Staging in an intercalation compound, with V₃, V₄, V₅ and μ

Each gallery of an infinite layered host is empty or full, n = 0 or 1, and full galleries must be at least 3 apart. The energy is the sum over i of w = V₃nᵢ₋₃nᵢ + V₄nᵢ₋₄nᵢ + V₅nᵢ₋₅nᵢ − μnᵢ. Bound the least energy per gallery, E₀, over all sequences, for (V₃, V₄, V₅, μ) = (4, 2, 1, 6), (1, 1, −5, 10) and (2, −1, 2, 9).

A sequence is a walk v → v′ on 9 states, the last five symbols, and w(x) is the cost of appending x, with × if that is forbidden. For any function u, u(v′) − u(v) telescopes, so E₀ ≥ min [w + u(v′) − u(v)] over all steps. Any cycle's mean cost is an upper bound, and the best u reaches the minimum mean cycle.

For (4, 2, 1, 6), no step is cheaper than appending 1 to 00000, so E₀ ≥ −6. Howard's policy iteration chooses one step p from each state, at first the cheapest. It keeps the best cycle, reroutes the states that miss it, and solves u(v) = w − (cycle mean) + u(v′) along p. The next round takes the steps of least w + u(v′). The table gives each round's p, after rerouting, and its u.

v | w(0) | w(1) | p₁ | u₁ | p₂ | u₂
00000 | 0 | −6 | 1 | −4 | 1 | 0
00001 | 0 | × | 0 | 4/3 | 0 | 5
00010 | 0 | × | 0 | 2/3 | 0 | 4
00100 | 0 | −2 | 1 | 0 | 0 | 3
01000 | 0 | −4 | 1 | −2 | 0 | 2
01001 | 0 | × | 0 | 4/3 | 0 | 5
10000 | 0 | −5 | 1 | −3 | 0 | 1
10001 | 0 | × | 0 | 4/3 | 0 | 5
10010 | 0 | × | 0 | 2/3 | 0 | 4

Gaps are relative to the full range of the energy per gallery, from the minimum to the maximum mean cycle, 1.
Round 1: repeating (100) gives E₀ ≤ −2/3. The worst step, 00100 → 01000, gives E₀ ≥ −2, a gap of 133%.
Round 2: repeating (100000) gives E₀ ≤ −1. Take u = u₂. Then no excess Δ = w + u(v′) − u(v) + 1 is negative:

v | u | Δ(0) | Δ(1)
00000 | 0 | 1 | 0
00001 | 5 | 0 | ×
00010 | 4 | 0 | ×
00100 | 3 | 0 | 1
01000 | 2 | 0 | 0
01001 | 5 | 0 | ×
10000 | 1 | 0 | 0
10001 | 5 | 0 | ×
10010 | 4 | 0 | ×

Δ vanishes along 10001 → 00010 → 00100 → 01000 → 10001, which repeats (0001), which is stage 4, so E₀ = (V₄ − μ)/4 = −1. Other cycles, such as (00001) and (000001), have no excess either. In all, 9 steps on 7 states lie on such cycles. The largest eigenvalue of their adjacency matrix is the root 1.2499 of x⁵ − x⁴ + x³ − x² − 1, whose logarithm, 0.223, is the residual entropy per gallery. Now vary μ alone. As E₀ is concave, certificates at the crossings and limits (not shown) prove the whole table.

a ground state | E₀ | range
(0) | 0 | μ ≤ 0
(000001) | −μ/6 | 0 ≤ μ ≤ 6
(0001) | (2 − μ)/4 | 6 ≤ μ ≤ 10
(001) | (4 − μ)/3 | μ ≥ 10

For (1, 1, −5, 10), no step is cheaper than appending 1 to 10000, so E₀ ≥ −5 − 10 = −15.

v | w(0) | w(1) | p₁ | u₁ | p₂ | u₂
00000 | 0 | −10 | 1 | −1 | 1 | −1
00001 | 0 | × | 0 | 6 | 0 | 6
00010 | 0 | × | 0 | 3 | 0 | 3
00100 | 0 | −9 | 1 | 0 | 1 | 0
01000 | 0 | −9 | 1 | 0 | 0 | −3
01001 | 0 | × | 0 | 6 | 0 | 6
10000 | 0 | −15 | 1 | −6 | 1 | −6
10001 | 0 | × | 0 | 6 | 0 | 6
10010 | 0 | × | 0 | 3 | 0 | 3

Gaps are relative to the full range, 3.
Round 1: repeating (100) gives E₀ ≤ −3. The worst step, 01000 → 10000, gives E₀ ≥ −6, a gap of 100%.
Round 2: repeating (100) gives E₀ ≤ −3. Take u = u₂. Then no excess Δ = w + u(v′) − u(v) + 3 is negative:

v | u | Δ(0) | Δ(1)
00000 | −1 | 3 | 0
00001 | 6 | 0 | ×
00010 | 3 | 0 | ×
00100 | 0 | 0 | 0
01000 | −3 | 0 | 3
01001 | 6 | 0 | ×
10000 | −6 | 8 | 0
10001 | 6 | 0 | ×
10010 | 3 | 0 | ×

Δ vanishes along 01001 → 10010 → 00100 → 01001, which repeats (001), which is stage 3, so E₀ = (V₃ − μ)/3 = −3. Other cycles, such as (00001), have no excess either. In all, 8 steps on 7 states lie on such cycles. The largest eigenvalue of their adjacency matrix is the root 1.1939 of x⁵ − x² − 1, whose logarithm, 0.177, is the residual entropy per gallery. Now vary μ alone.

a ground state | E₀ | range
(0) | 0 | μ ≤ −5
(00001) | (−5 − μ)/5 | −5 ≤ μ ≤ 10
(001) | (1 − μ)/3 | μ ≥ 10

For (2, −1, 2, 9), no step is cheaper than appending 1 to 01000, so E₀ ≥ −1 − 9 = −10.

v | w(0) | w(1) | p₁ | u₁ | p₂ | u₂
00000 | 0 | −9 | 1 | −2 | 1 | −4
00001 | 0 | × | 0 | 14/3 | 0 | 5/2
00010 | 0 | × | 0 | 7/3 | 0 | 0
00100 | 0 | −7 | 1 | 0 | 0 | −5/2
01000 | 0 | −10 | 1 | −3 | 1 | −5
01001 | 0 | × | 0 | 14/3 | 0 | 5/2
10000 | 0 | −7 | 1 | 0 | 1 | −2
10001 | 0 | × | 0 | 14/3 | 0 | 5/2
10010 | 0 | × | 0 | 7/3 | 0 | 0

Gaps are relative to the full range, 5/2.
Round 1: repeating (100) gives E₀ ≤ −7/3. The worst step, 00100 → 01000, gives E₀ ≥ −3, a gap of 27%.
Round 2: repeating (0010) gives E₀ ≤ −5/2. Take u = u₂. Then no excess Δ = w + u(v′) − u(v) + 5/2 is negative:

v | u | Δ(0) | Δ(1)
00000 | −4 | 5/2 | 0
00001 | 5/2 | 0 | ×
00010 | 0 | 0 | ×
00100 | −5/2 | 0 | 1/2
01000 | −5 | 11/2 | 0
01001 | 5/2 | 0 | ×
10000 | −2 | 1/2 | 0
10001 | 5/2 | 0 | ×
10010 | 0 | 0 | ×

Δ vanishes along 10001 → 00010 → 00100 → 01000 → 10001, which repeats (0001), which is stage 4, so E₀ = (V₄ − μ)/4 = −5/2. No other cycle ties. A cheapest fault, …(0001) 0010001 (0001)…, pays 1/2 on 00100 → 01001. Now vary μ alone.

a ground state | E₀ | range
(0) | 0 | μ ≤ −1
(0001) | (−1 − μ)/4 | −1 ≤ μ ≤ 11
(001) | (2 − μ)/3 | μ ≥ 11